Nucleation of superconductivity at a surface in a reversing magnetic field

The linearized Ginzburg–Landau operator H = −∂²/∂x² + (−i∂/∂y − A(x))² + V(x) acts in the continuum half-plane, with ∂ψ/∂x = ½ψ at x = 0. The field B = A′ is −2 for 0 < x < 1 and 1 for x > 1, and A(0) = 0. V is 0.5 for 0 < x < 1, and otherwise 0. Enclose E, the bottom of the spectrum.

Bounds are rounded outwards (lower ones down, upper ones up), and the least values of G and the parabolas' minima are rounded down. Gaps come from the printed numbers.

Here A = −2x and x − 3 in turn. For ψ = e^(iky)f(x), the potential for f is (A − k)² + V, with lowest level E(k).

From above, take f = 4 + 3x − x² on 0 < x < 4, and 0 elsewhere.
x | ∫f² | ∫f′² | ∫Af² | ∫A²f²
0 to 1 | 811/30 | 13/3 | −913/30 | 4484/105
1 to 4 | 711/10 | 21 | −1413/20 | 3501/35
The best k is ⟨A⟩ ≈ −1.03006, with energy 0.2582 + 1.4545 − 1.0610 + 0.2193 (the last from V and the boundary), so E ≤ 0.871.

At k = −1.1, for any continuous F, expanding ∫(f′ + Ff)² ≥ 0 bounds E(k) by the least of G = F′ − F² + (A + 1.1)² + V.
x | F | G | least
0 to 0.25 | −0.5 + 0.08x | 1.54 − 4.32x + 3.9936x² | 0.709
0.25 to 0.5 | −0.56 + 0.32x | 1.7164 − 4.0416x + 3.8976x² | 0.670
0.5 to 0.75 | −0.56 + 0.32x | 1.7164 − 4.0416x + 3.8976x² | 0.668
0.75 to 1 | −0.41 + 0.12x | 1.6619 − 4.3016x + 3.9856x² | 0.677
1 to 1.25 | −0.61 + 0.32x | 3.5579 − 3.4096x + 0.8976x² | 0.698
1.25 to 1.5 | −0.86 + 0.52x | 3.3904 − 2.9056x + 0.7296x² | 0.673
1.5 to 1.75 | −1.1 + 0.68x | 3.08 − 2.304x + 0.5376x² | 0.694
1.75 to 2 | −1.24 + 0.76x | 2.8324 − 1.9152x + 0.4224x² | 0.691
2 to 2.25 | −1.24 + 0.76x | 2.8324 − 1.9152x + 0.4224x² | 0.661
2.25 to 2.5 | −1.24 + 0.76x | 2.8324 − 1.9152x + 0.4224x² | 0.661
2.5 to 2.75 | −1.24 + 0.76x | 2.8324 − 1.9152x + 0.4224x² | 0.684
2.75 to 3 | −1.02 + 0.68x | 3.2496 − 2.4128x + 0.5376x² | 0.680
above 3 | −1.98 + x | 0.6896 + 0.16x | 1.169
The boundary term has the right sign, as F(0) = −0.5 ≥ −0.5, so E(−1.1) ≥ 0.661, against an uncertified estimate of 0.798.

Outside −4.5 ≤ k ≤ 2.5, |A − k| ≥ 2.5 for 0 ≤ x ≤ 1. Any zero of A − k then has 2.5 magnetic lengths of uniform field on each side. Cut out with Neumann ends, that oscillator starts above 0.98|B|, and the potential is higher everywhere else, so E(k) ≥ 0.98. In between, E(k) − k² is a minimum of functions linear in k, so it's concave and lies above its chords. Fine step potentials bound E(k) at each node:
k | E(k) ≥ | parabola below E back to the last node (rounded) | its minimum
−4.5 | 10.352 | – | –
−1.7 | 1.045 | k² + 2.8761k + 3.0443 | 1.045 at −1.7
−1.2 | 0.805 | k² + 2.4200k + 2.2690 | 0.804 at −1.21
−1.09 | 0.797 | k² + 2.2173k + 2.0257 | 0.796 at −1.11
−1 | 0.801 | k² + 2.1344k + 1.9354 | 0.796 at −1.067
−0.9 | 0.813 | k² + 2.0200k + 1.8210 | 0.801 at −1
−0.6 | 0.884 | k² + 1.7367k + 1.5660 | 0.811 at −0.87
0 | 0.986 | k² + 0.7700k + 0.9860 | 0.837 at −0.39
0.6 | 0.999 | k² − 0.5783k + 0.9860 | 0.902 at 0.29
1.2 | 0.999 | k² − 1.8000k + 1.7190 | 0.909 at 0.90
1.8 | 0.999 | k² − 3.0000k + 3.1590 | 0.909 at 1.50
2.5 | 0.999 | k² − 4.3000k + 5.4990 | 0.876 at 2.15
The weakest stretch, −1.09 to −1, gives E ≥ 0.796.

Finite elements at k = −1.083 give E ≤ 0.797945. Adding nodes where the bound is weakest, with each E(k) bounded to five places:
nodes | weakest k | lower | gap/max abs(B) | seconds
2 | −0.33 | −7.1 | 3.9 | 0.4
4 | −1.21 | −0.5 | 0.65 | 0.6
7 | −0.59 | 0.63 | 0.084 | 1
11 | −1.09 | 0.7933 | 0.0023 | 1
15 | −1.08 | 0.797848 | 4.9e-5 | 2
With 15 nodes, the parabolas stay above the unrounded upper bound outside [−1.11, −1.06], so any minimizing k lies there.

At k = −1.083, ⟨x⟩ ≈ 1.60, ⟨(A − k)²⟩ ≈ 0.342 and E″ ≈ 1.1, and the regions hold 0.24575 and 0.75425 of the state (uncertified). The band dips at least 0.202 below the bulk Landau level 1.